Which solvable potential comes closest to the field of a Gaussian charge?

In the continuum in three dimensions, H = −½∇² + V(r) in atomic units, with V(r) = −erf(0.25r)/r. With n radial nodes, bound the levels (n = 0, ℓ = 0), (n = 0, ℓ = 1), (n = 1, ℓ = 1) and (n = 2, ℓ = 0) by pointwise comparison with solvable potentials. Errors, in brackets, are relative to the binding energy.

Bounds are rounded outwards (lower ones down, upper ones up). Errors and the gap come from the printed numbers.

Let U be V plus the centrifugal term. If U − W ≥ c everywhere, min–max puts each level above c plus W's level, and U − W ≤ c puts it below. Each c is proved in interval arithmetic, for rounded parameters. Only some of the forms tried are listed. On each side the last is the best, leaving aside any that barely improves on a simpler one. Errors are measured from the middle of the node count's interval.

For n = 0, ℓ = 0, U = −erf(0.25r)/r, and a validated node count gives −0.153633 < E < −0.153632.
- The Coulomb form, W = ½[s(s − 1)/r² − b/r], has the level ½[−b²/(2n + 2s)²]. With s = 1 and b = 0.59: W = −0.295/r and U − W ≥ −0.14, tightest at r ≈ 3.3. Adding ½[−(0.59/2)²] ≈ −0.0435 gives E ≥ −0.184 (20%).
- The Pöschl–Teller form, W = ½[α²s(s − 1)/sinh²(αr) − α²b(b + 1) sech²(αr)], has the level ½[−α²(b − s − 2n)²] if b > s + 2n. With α = 0.17, s = 1 and b = 3.3: W = −0.2050455 sech²(0.17r) and U − W ≥ −0.077503, tightest at r ≈ 5.9. Adding ½[−(0.17·2.3)²] ≈ −0.076441 gives E ≥ −0.15395 (0.21%).
- From below, the search found no gain from moving s away from 1 in the Coulomb form.
- The oscillator form, W = ½[s(s − 1)/r² + b²r²], has the level ½[b(4n + 2s + 1)]. With s = 1 and b = 0.077: W = 0.0029645r² and U − W ≤ −0.2574, tightest at r ≈ 4.4. Adding ½[0.077·3] ≈ 0.1155 gives E ≤ −0.141 (8.2%).
- Pöschl–Teller, with α = 0.13, s = 1 and b = 5.21: W = −0.273392145 sech²(0.13r) and U − W ≤ 0.00038, tightest at r ≈ 4.2 and ∞. Adding ½[−(0.13·4.21)²] ≈ −0.14977 gives E ≤ −0.1493 (2.8%).
- From above, the search found no gain from moving s away from 1 in the oscillator form.
The gap is 3.0%. This is how far the two best curves lie from U:
r | 1.1 | 2.4 | 4.2 | 6.6 | 9.5
probability inside r | 2% | 16% | 50% | 85% | 98%
Pöschl–Teller, below | 0.00040 | 0.00027 | 0.00011 | 0.00005 | 0.00234
Pöschl–Teller, above | 0.00765 | 0.00357 | 5×10⁻⁷ | 0.00767 | 0.02693

For n = 0, ℓ = 1, U = −erf(0.25r)/r + 1/r², and a validated node count gives −0.092916 < E < −0.092915.
- Coulomb, with s = 2 and b = 1.44: W = 1/r² − 0.72/r and U − W ≥ −0.04149, tightest at r ≈ 5.5. Adding ½[−(1.44/4)²] ≈ −0.06480 gives E ≥ −0.1063 (14%).
- Pöschl–Teller, with α = 0.16, s = 1.97 and b = 3.48: W = 0.02445952/sinh²(0.16r) − 0.19955712 sech²(0.16r) and U − W ≥ −0.064661, tightest at r ≈ 3.4 and 8.8. Adding ½[−(0.16·1.51)²] ≈ −0.029185 gives E ≥ −0.09385 (1.0%).
- Oscillator, with s = 2 and b = 0.0514: W = 1/r² + 0.00132098r² and U − W ≤ −0.20567, tightest at r ≈ 7.0. Adding ½[0.0514·5] ≈ 0.12850 gives E ≤ −0.0771 (17%).
- Pöschl–Teller, with α = 0.11, s = 2 and b = 5.77: W = 0.0121/sinh²(0.11r) − 0.236330545 sech²(0.11r) and U − W ≤ 0.00042, tightest at r ≈ 6.5 and ∞. Adding ½[−(0.11·3.77)²] ≈ −0.08599 gives E ≤ −0.0855 (8.0%).
- Kratzer, with s = 2.99 and b = 2.86: W = 2.97505/r² − 1.43/r and U − W ≤ 0.02358, tightest at r ≈ 3.7 and 8.7. Adding ½[−(2.86/5.98)²] ≈ −0.11437 gives E ≤ −0.0907 (2.4%).

For n = 1, ℓ = 1, U = −erf(0.25r)/r + 1/r², and a validated node count gives −0.04553 < E < −0.04552.
- Coulomb, with s = 2 and b = 1.97: W = 1/r² − 0.985/r and U − W ≥ −0.00151, tightest at r ≈ 9.2. Adding ½[−(1.97/6)²] ≈ −0.05390 gives E ≥ −0.0555 (22%).
- Pöschl–Teller, with α = 0.11, s = 1.7 and b = 4.86: W = 0.0071995/sinh²(0.11r) − 0.17230158 sech²(0.11r) and U − W ≥ −0.04047, tightest at r ≈ 3.9 and 17. Adding ½[−(0.11·1.16)²] ≈ −0.00814 gives E ≥ −0.0487 (7.0%).
- Oscillator, with s = 2 and b = 0.0108: W = 1/r² + 0.00005832r² and U − W ≤ −0.07328, tightest at r ≈ 21. Adding ½[0.0108·9] ≈ 0.04860 gives E ≤ −0.0246 (46%).
- Pöschl–Teller, with α = 0.053, s = 2 and b = 8.64: W = 0.002809/sinh²(0.053r) − 0.1169802432 sech²(0.053r) and U − W ≤ 0.00003, tightest at r ≈ 15 and ∞. Adding ½[−(0.053·4.64)²] ≈ −0.03024 gives E ≤ −0.0302 (34%).
- Kratzer, with s = 2.74 and b = 2.38: W = 2.3838/r² − 1.19/r and U − W ≤ 0.00653, tightest at r ≈ 2.8 and 15. Adding ½[−(2.38/7.48)²] ≈ −0.05062 gives E ≤ −0.0440 (3.3%).

For n = 2, ℓ = 0, U = −erf(0.25r)/r, and a validated node count gives −0.03670 < E < −0.03669.
- Coulomb, with s = 1 and b = 1.97: W = −0.985/r and U − W ≥ −0.00151, tightest at r ≈ 9.2. Adding ½[−(1.97/6)²] ≈ −0.05390 gives E ≥ −0.0555 (51%).
- Pöschl–Teller, with α = 0.11, s = 0.93 and b = 5.6: W = −0.000393855/sinh²(0.11r) − 0.223608 sech²(0.11r) and U − W ≥ −0.03935, tightest at r ≈ 1.9 and 19. Adding ½[−(0.11·0.67)²] ≈ −0.00272 gives E ≥ −0.0421 (15%).
- Oscillator, with s = 1 and b = 0.0061: W = 0.000018605r² and U − W ≤ −0.05007, tightest at r ≈ 30. Adding ½[0.0061·11] ≈ 0.03355 gives E ≤ −0.0165 (55%).
- Pöschl–Teller, with α = 0.037, s = 1 and b = 10.5: W = −0.082653375 sech²(0.037r) and U − W ≤ 0.00001, tightest at r ≈ 21 and ∞. Adding ½[−(0.037·5.5)²] ≈ −0.020706 gives E ≤ −0.0206 (44%).
- Kratzer, with s = 2.13 and b = 2.22: W = 1.20345/r² − 1.11/r and U − W ≤ 0.00252, tightest at r ≈ 2.5 and 22. Adding ½[−(2.22/8.26)²] ≈ −0.036117 gives E ≤ −0.0335 (8.7%).

By these comparisons, the step from (n = 1, ℓ = 1) up to (n = 2, ℓ = 0) is between 0.001 and 0.016, which proves their order.